Sum-rule bounds on the Van Vleck susceptibility of dichlorocarbene

Dichlorocarbene, CCl₂, lies in the yz plane, with z pointing from C along the bisector of its two equal bonds. It has C–Cl = 1.74 Å and ∠ClCCl = 109°. Ĥ is the Coulomb Hamiltonian of 10 electrons (30 more are frozen) in 10 orbitals: 8a₁² 2b₁² 2a₂² 7b₂² 9a₁² of Hartree–Fock (RHF) in aug-cc-pVDZ, and the 5 virtual combinations spanning their coupled response to a magnetic field along z. Its rounded integrals define a finite-basis problem, not the continuum one. Energies are in Eh, with totals counted from E(RHF) = −956.771 Eh. The Fock levels are 8a₁ −0.582 (74% on Cl), 2b₁ −0.554 (85% on Cl), 2a₂ −0.487 (100% on Cl), 7b₂ −0.472 (100% on Cl), 9a₁ −0.408 (55% on C), v₁ 0.278, v₂ 0.325, v₃ 0.448, v₄ 0.463 and v₅ 0.582. Percentages are uncertified weights of orbitals on sets of like atoms and, below, of vectors in excitations i → a of the RHF determinant (only the largest are listed).

ψ is the lowest of 4936 ¹A₁ states (in C₂v). An excited state n, at ω above it, has strength s = |⟨n|L_z|ψ⟩|², with the electrons' angular momentum taken about the centre of nuclear charge. Bound ξ_zz = ½Σs/ω in atomic units, from the sums m_k = Σsωᵏ, which are expectation values in ψ, and a sharp floor under ω. Bounds are rounded outwards. Widths are taken from the printed bounds; other table entries, intermediate steps and diagnostics use unrounded values.

L_z takes ψ into 4836 excited ¹A₂ states, as 33% 2a₂ → v₂, 23% 2b₁ → v₃ and 21% 7b₂ → v₁. The lowest (86% 7b₂ → v₁) has ω ≥ Δ = 0.475. Both ψ and Δ come from an untimed diagonalization, and are then verified. The sums are m₀ = 25.6190, m₁ = 17.1973, m₂ = 12.0012 and m₃ = 8.74468. Putting every ω at Δ gives Unsöld's ξ_zz ≤ ½m₀/Δ = 12.810/0.475 ≈ 27.0. The mean is a₁ = m₁/m₀ = 0.67127, so by convexity ξ_zz ≥ 12.810/0.67127 ≈ 19.08. With the variance b₁² = m₂/m₀ − a₁² ≈ 0.01784, the worst case is a 2×2 matrix with elements a₁, b₁ and a* that has one level at Δ. That needs a* = 0.475 + 0.01784/(0.67127 − 0.475) ≈ 0.5659, so ξ_zz ≤ 12.810/(0.67127 − 0.01784/0.5659) ≈ 20.03. From m₃ the true element is a₂ ≈ 0.8353, and 12.810/(0.67127 − 0.01784/0.8353) > 19.709 is a lower bound again. In general the sums through m_2k fix k Lanczos steps, and ξ_zz = ½m₀/(a₁ − b₁²/(a₂ − b₂²/…)). As the derivatives of 1/ω alternate in sign, this is too low when cut off after a_k (Gauss), and too high when closed by the a* that puts a pole at Δ (Radau):
k | a_k | b_k | a* | ξ_zz ≥ | ≤ | width/middle
1 | 0.6713 | 0.1336 | 0.5659 | 19.08 | 20.03 | 4.9%
2 | 0.8353 | 0.2711 | 0.7479 | 19.709 | 19.797 | 0.45%
3 | 1.583 | 0.6083 | 0.9180 | 19.747 | 19.762 | 0.076%
4 | 1.426 | 0.6248 | 1.244 | 19.7558 | 19.7589 | 0.016%

The 4 steps take 80 ms. At k = 2, Gauss puts the rounded strengths 19.51 at 0.597 and 6.11 at 0.910, and Radau 4.84 at 0.475, 19.28 at 0.688 and 1.50 at 1.092. The uncertified spectrum's main lines are 7.22 at 0.573 (68% 2a₂ → v₂), 8.35 at 0.624 (75% 9a₁ → v₄) and 3.50 at 0.778 (50% 8a₁ → v₄). Radau's pole at Δ gives 26% of its bound, and the real level 8.7% of ξ_zz. The upper side has 44% of the unrounded slack.

For comparison, coupled Hartree–Fock with all electrons and all of aug-cc-pVDZ gives ξ_zz = 30.0 (uncertified).